A triangle in the magnetic field B = 6

The vertices are (0, 0), (4, 3) and (3, 4). Bound the lowest eigenvalue λ₁ of the continuum (−i∇ − A)², with curl A = B and hard walls.

Bounds, including that on |A|, are rounded outwards (lower ones down, upper ones up). Percentages come from the printed bounds.

The flux is 6×3.5/2π = 3.34 quanta. Take A = B(0.3x − 0.5y + 0.4, 0.5x − 0.3y − 0.4).

corner | A/B | squared
(0, 0) | (0.4, −0.4) | 0.32
(4, 3) | (0.1, 0.7) | 0.5
(3, 4) | (−0.7, −0.1) | 0.5

So |A| ≤ 0.708B, and by the triangle inequality no √λₙ moves faster than 0.708 per unit of B. If the bound so carried for level n exceeds Ritz value n − 1, Lehmann–Goerisch restores tight lower bounds below n. Each step thus spends at least one level. At B = 0, where Lehmann–Goerisch starts the chain from Liu's bound on a higher level, 9.9943 ≤ λ₁ ≤ 9.9944. Each row carries one bound to the next field, checks it against the Ritz value below it, and encloses λ₁ there.

at the old B | new B | carried bound | Ritz | λ₁
λ₂₃ ≥ 111.5 | 0.05 | (√111.5 − 0.0354)² ≥ 110.7 | λ₂₂ ≤ 106.5 | 9.994 to 9.995
λ₂₁ ≥ 103.6 | 0.1 | (√103.6 − 0.0354)² ≥ 102.8 | λ₂₀ ≤ 101.6 | 9.994 to 9.995
λ₂₀ ≥ 100.0 | 0.15 | (√100.0 − 0.0354)² ≥ 99.29 | λ₁₉ ≤ 97.73 | 9.995 to 9.996
λ₁₉ ≥ 94.45 | 0.2 | (√94.45 − 0.0354)² ≥ 93.76 | λ₁₈ ≤ 91.98 | 9.995 to 9.996
λ₁₇ ≥ 88.63 | 0.65 | (√88.63 − 0.3186)² ≥ 82.73 | λ₁₆ ≤ 80.91 | 10.00 to 10.01
λ₁₅ ≥ 78.38 | 0.7 | (√78.38 − 0.0354)² ≥ 77.75 | λ₁₄ ≤ 76.74 | 10.00 to 10.01
λ₁₄ ≥ 76.13 | 1.4 | (√76.13 − 0.4956)² ≥ 67.72 | λ₁₃ ≤ 66.89 | 10.05 to 10.06
λ₁₃ ≥ 66.48 | 1.45 | (√66.48 − 0.0354)² ≥ 65.90 | λ₁₂ ≤ 64.95 | 10.06 to 10.07
λ₁₁ ≥ 63.31 | 2.1 | (√63.31 − 0.4602)² ≥ 56.19 | λ₁₀ ≤ 55.89 | 10.13 to 10.14
λ₁₀ ≥ 55.67 | 2.25 | (√55.67 − 0.1062)² ≥ 54.09 | λ₉ ≤ 53.44 | 10.15 to 10.16
λ₉ ≥ 53.25 | 2.95 | (√53.25 − 0.4956)² ≥ 46.26 | λ₈ ≤ 45.97 | 10.26 to 10.27
λ₈ ≥ 45.80 | 3.2 | (√45.80 − 0.177)² ≥ 43.43 | λ₇ ≤ 42.81 | 10.31 to 10.32
λ₇ ≥ 42.72 | 3.85 | (√42.72 − 0.4602)² ≥ 36.91 | λ₆ ≤ 36.69 | 10.45 to 10.46
λ₆ ≥ 36.63 | 4.25 | (√36.63 − 0.2832)² ≥ 33.28 | λ₅ ≤ 33.03 | 10.56 to 10.57
λ₅ ≥ 32.96 | 4.8 | (√32.96 − 0.3894)² ≥ 28.64 | λ₄ ≤ 28.23 | 10.71 to 10.72
λ₄ ≥ 28.20 | 5.65 | (√28.20 − 0.6018)² ≥ 22.17 | λ₃ ≤ 21.78 | 10.98 to 10.99
λ₃ ≥ 21.76 | 6 | (√21.76 − 0.2478)² ≥ 19.50 | λ₂ ≤ 16.12 | 11.1126 to 11.1127

After 17 steps with 701 quintic functions (4.1 s), 11.1126 ≤ λ₁ ≤ 11.1127, a width of 0.0089% of the magnetic shift, which is about 11.1127 − 9.9943 = 1.1184. Also 16.10 ≤ λ₂ ≤ 16.12. The Landau bound λ₁ ≥ B reaches 54% of λ₁, and the diamagnetic bound, which is the field-free 9.9943, reaches 90%. Uncertified, the field-free state has the position covariance C ≈ [0.1000, 0.0572; 0.0572, 0.1000], so its shift B² det C/tr C ≈ 1.21 in the best linear gauge is 1.08 times the true one.